O(8) quantum rotors on the simple orthorhombic lattice

Each site of the infinite simple orthorhombic lattice has a unit vector n with 8 components, whose squared angular momentum L² has levels l(l + 6). A site has 2 a-axis bonds, 2 b-axis bonds and 2 c-axis bonds.
H = ½ Σ L_i² − 6 Σ_a-axis n_i·n_j − (3/2) Σ_b-axis n_i·n_j − (3/2) Σ_c-axis n_i·n_j.
Bound the ground-state energy per site, e.

Bounds are rounded outwards (lower ones down, upper ones up). Gaps come from the printed bounds.

Write the coupling as −9n·γn, where the matrix γ has 1/3 on a-axis bonds, 1/12 on b-axis bonds and 1/12 on c-axis bonds. Then −1 ≤ γ ≤ 1, and dropping L² gives e ≥ −9. Next give each bond the share |γ_ij| of its ends' kinetic energy. Its ground state is rotation invariant, and there it is |γ_ij| times the pendulum L² − 18 cos θ, with cos θ = n_i·n_j, which is tridiagonal on the zonal harmonics C_l, since cos θ C_l = ((l + 6)C_(l+1) + l C_(l−1))/(2l + 6). Its off-diagonal entries are negative, so putting any positive numbers in place of the C_l bounds it by the least ratio of a row's value to its C_l. Successive ratios C_l/C_(l−1) = 0.261, 0.195, 0.153, 0.162, 1, 1, … give at least −4.698. The shares add up to ½ per site, so e ≥ −2.349.

Completing a square gives L_i² ≥ div F_i − F_i² for any tangent field F_i. For a matrix B = b(γ), let F_i be the part of (Bn)_i tangent to the sphere, and s = n_i·(Bn)_i. Then L_i² ≥ 7(B_ii − s) + s² − (Bn)_i², and s² − 7s ≥ −49/4. What is left of H is a quadratic form in unit vectors, which its extreme eigenvalue bounds, so
e ≥ (7/2) tr b − 49/8 − ½ max(b² + 18γ),
with the trace taken per site and the maximum over −1 ≤ γ ≤ 1. Closed walks, with steps u = 1/3, v = 1/12 and w = 1/12, give tr γ² = 2u² + 2v² + 2w² = 1/4 and tr γ⁴ = 6u⁴ + 24u²v² + 24u²w² + 6v⁴ + 24v²w² + 6w⁴ = 65/576, while tr γ = tr γ³ = 0.
b = 4.43 − 2.03γ has tr b = 4.43 and b² + 18γ = 19.6249 + 0.0142γ + 4.1209γ² ≤ 23.76, so e ≥ −2.500.
b = 4.51 − 2.17γ − 0.74γ² has tr b = 4.325 and b² + 18γ = 20.3401 − 1.5734γ − 1.9659γ² + 3.2116γ³ + 0.5476γ⁴ ≤ 20.563, so e ≥ −1.269.
b = 4.43 − 2.03γ − 0.73γ² − 0.4γ³ has tr b = 4.2475 and b² + 18γ = 19.6249 + 0.0142γ − 2.3469γ² − 0.5802γ³ + 2.1569γ⁴ + 0.584γ⁵ + 0.16γ⁶ ≤ 19.625, so e ≥ −1.072.
The spherical model's b = √(18 − 18γ) has tr b ≥ 4.07975 by Gauss quadrature, so e ≥ −0.846, which is the spin-wave energy less 49/8.

From above, independent rotors with |ψ|² = exp(κ cos θ) have ⟨cos θ⟩ = m(κ) = I₄(κ)/I₃(κ) and energy (7/8)κm − 9m². At κ = 3.4, m = 0.3753 and e ≤ −0.151. Let h = 18γn. The Jastrow state |ψ|² = exp(½β Σ n·h) has, by parts, the energy ((7/8)β − ½)⟨n·h⟩. Take β = 0.24. Given the neighbours, n·h has the mean |h|m(β|h|). As m(x)/x falls, |h| ≤ 18, and ⟨h²⟩ ≥ 81 by Griffiths' inequality, ⟨n·h⟩ ≥ (9/2)m(4.32) ≥ 2.0175, and e ≤ −0.585. Let |ψ|² be the distribution of the directions of Gaussian vectors, each component with covariance R = (18 + 1 − 18γ)^(−1/2). Their correlation ρ ≥ 0.2000, 0.06809 and 0.06809 across bonds gives ⟨n_i·n_j⟩ = (1225π/4096)ρ ₂F₁(½, ½; 5; ρ²) ≥ 0.1882, 0.06398 and 0.06398. The kinetic energy is ⅛ of the Fisher information under rotations, which forgetting the lengths can't raise. So it is at most 7(R_ii (R⁻¹)_ii − 1) ≤ 0.6769, and e ≤ 0.6769 − 6 × 0.1882 − 3/2 × 0.06398 − 3/2 × 0.06398 ≤ −0.644.

The table collects the lower bounds, by the degree of b. Gaps to −0.644 are relative to the best trial state's |e|, 0.644.
method | e ≥ | gap | seconds
single bonds | −2.349 | 265% | –
degree 1 | −2.500 | 288% | 0.002
degree 2 | −1.269 | 97% | 0.003
degree 3 | −1.072 | 66% | 0.003
degree 5 | −0.904 | 40% | 0.01
degree 8 | −0.861 | 34% | 0.03
square root | −0.846 | 31% | 0.07
So −0.846 ≤ e ≤ −0.644. Second-order perturbation theory gives −(36 + 9/4 + 9/4)/56 ≈ −0.723, which isn't excluded. Spin waves give −9 + 7/2 × 4.080 ≈ 5.28, above a trial state.
The structure factor S(k) averages to n² = 1 over the zone. For k ≠ 0, reflection positivity caps each component's susceptibility at 1/ε, with ε = 18(1 − γ(k)), and its double commutator with H is 7/8. So S(k) ≤ ½√(56/ε), whose average is at most ½√56 × 0.278. That is 1.05, which doesn't prove long-range order.

With the coupling scaled, and the better lower bound's gap relative to the size of the upper bound:
factor | e ≥ (bonds) | e ≥ (square root) | e ≤ | state | gap
1/8 | −0.04500 | −0.01292 | −0.01124 | Jastrow | 15%
1/4 | −0.1776 | −0.0517 | −0.0443 | Jastrow | 17%
1/2 | −0.676 | −0.207 | −0.168 | Jastrow | 23%
2 | −7.13 | −3.94 | −3.03 | Gaussian | 30%
4 | −19.07 | −13.57 | −12.08 | product | 12%
16 | −106.17 | −93.01 | −90.33 | product | 3.0%